A separable force with a repulsive part

An s wave u(r), with u(0) = 0, has the energy ∫u′² − g(∫Au)² + h(∫Bu)², where A = e^(−r/2), B = e^(−2r), g = 60 and h = 48. Enclose its lowest energy E₀.

Bounds are rounded outwards (lower ones down, upper ones up), and the test's values are rounded towards 1. Gaps and percentages come from the rounded numbers as printed.

Dropping both positive terms, E₀ ≥ −g∫A² = −60(1) = −60. To keep the kinetic energy, let [·, ·] be the form of the inverse of κ² − d²/dr², so that [e^(−ar), e^(−br)] = 1/((a + b)(a + κ)(b + κ)). By Cauchy–Schwarz, E₀ ≥ −κ² exactly when g([A, A] − [A, B]²/(1/h + [B, B])) ≤ 1.

Without the repulsion, κ = 8 passes, as g[A, A] = 60(4/289) = 240/289 ≤ 1. So E₀ ≥ −64.

At κ = 7, [A, A] = 4/225, [A, B] = 4/675 and [B, B] = 1/324. The test gives 60(4/225 − (4/675)²/(31/1296)) ≤ 0.979, so E₀ ≥ −49.

At κ = 13/2, [A, A] = 1/49, [A, B] = 4/595 and [B, B] = 1/289. The test gives 60(1/49 − (4/595)²/(337/13872)) ≥ 1.11, so E₀ < −169/4.

So −49.0 ≤ E₀ ≤ −42.2, a gap of 14% of the binding energy. Numerically (uncertified) E₀ ≈ −47.80. On the same scale the lower bounds −60.0, −64.0 and −49.0 miss it by 26%, 34% and 2.5%, and the upper by 12%.